Two electrons on a sphere around a magnetic monopole, between two solvable couplings

Two electrons on a sphere that is pierced evenly by six flux quanta have H = ½(π₁² + π₂²) + V, with V = 40/r along the chord r, for unit radius. For a radius of 40 bohr the energy is E/1600 hartree. The π are kinetic momenta, every Landau level is kept, and there is no Zeeman term. E is the lowest level with total angular momentum 0, whose states are spatially symmetric.

Bounds are rounded outwards (lower ones down, upper ones up), and λ's fraction of the way between the solvable couplings is rounded down. Relative errors come from the printed numbers.

Write the state as f(r) times the free state in the lowest Landau level. On f, H = 3 + K + V, and means ⟨…⟩ have the weight r¹³ on [0, 2]. Here Krᵏ = ¼k(k + 14) rᵏ − k(k + 12) rᵏ⁻². With V = λ/r and ε = E − 3, f = Σcₖrᵏ needs k(k + 12)cₖ = λcₖ₋₁ + [¼(k − 2)(k + 12) − ε]cₖ₋₂, with c₀ = 1.

To end at degree 4 the series needs ε = 18, and then c₁ = (1/13)λ, c₂ = −9/14 + (1/364)λ², c₃ = −(211/5460)λ + (1/16380)λ³, c₄ = 45/448 − (361/349440)λ² + (1/1048320)λ⁴ and c₅ = (8833/2475200)λ − (473/29702400)λ³ + (1/89107200)λ⁵. The largest zero of c₅, λ² = 1419/2 + √(741609/4), λ ≈ 33.7651, gives the nodeless ground state f ≈ 1 + 2.597r + 2.489r² + 1.045r³ + 0.1625r⁴.

To end at degree 5 the series needs ε = 95/4, and then c₁ = (1/13)λ, c₂ = −95/112 + (1/364)λ², c₃ = −(695/13104)λ + (1/16380)λ³, c₄ = 855/4096 − (631/419328)λ² + (1/1048320)λ⁴, c₅ = (531473/57028608)λ − (39/1523200)λ³ + (1/89107200)λ⁵ and c₆ = −2185/196608 + (1024915/6159089664)λ² − (1583/5499187200)λ⁴ + (1/9623577600)λ⁶. The largest zero of c₆, λ ≈ 44.6547, gives likewise f ≈ 1 + 3.435r + 4.630r² + 3.068r³ + 1.001r⁴ + 0.1289r⁵.

ε(λ) is concave, being a minimum of linear functions, and λ = 40 lies at least 0.57255 of the way from 33.7651 to 44.6547, so ε ≥ 18 + 0.57255 × 23/4 ≥ 21.2921. The two exact states, used as trial states, give the tangents 18 + 6.2349 × 0.52899 ≤ 21.2982 and 95/4 − 4.6547 × 0.52713 ≤ 21.2964, whose slopes are their means of 1/r.

At λ = 40 itself, take ε = 21.23, the best from a scan, and stop at degree 5, working with exact coefficients and rounding only for display:
f ≈ 1 + (40/13)r + 3.6374r² + 2.0380r³ + 0.52185r⁴ + 0.042252r⁵
(K + V − 21.23)f ≈ 0.004530r⁴ + 0.1065r⁵.
Both are positive, so Barta gives ε ≥ 21.23.
With 21.88 and degree 4:
f ≈ 1 + (40/13)r + 3.6142r² + 1.9729r³ + 0.44926r⁴
(K + V − 21.88)f ≈ −0.04238r³ − 1.743r⁴.
Their signs differ everywhere, so the mean energy is lower and ε ≤ 21.88.

⟨Krᵏ⟩ = 0 and ⟨r⟩ = 28/15 give ⟨r²⟩ = 7/2, ⟨r³⟩ = 112/17, ⟨r⁴⟩ = 112/9, ⟨r⁵⟩ = 448/19, ⟨r⁶⟩ = 224/5, ⟨r⁷⟩ = 256/3 and ⟨r⁸⟩ = 1792/11, and so on. So Barta's unrounded f has ⟨f²⟩ ≈ 1669.2, mean 21.23 + 0.06467103 and variance 5.69×10⁻⁵. The series ends at degree 6 with one change of sign at λ ≈ 37.14, where the second level is therefore at least 30, and it rises with λ, so Temple subtracts 5.69×10⁻⁵/(30 − 21.29467103).

Against the estimate ε ≈ 21.29466554 from 14 powers:
method | ε | relative error
chord | ≥ 21.2921 | 0.012%
series of degree 5 | ≥ 21.23 | 0.30%
Temple | ≥ 21.2946644 | 5.4×10⁻⁶%
better tangent | ≤ 21.2964 | 0.0081%
series of degree 4 | ≤ 21.88 | 2.7%
mean of Barta's f | ≤ 21.2946711 | 2.6×10⁻⁵%
Hence 24.2946644 ≤ E ≤ 24.2946711.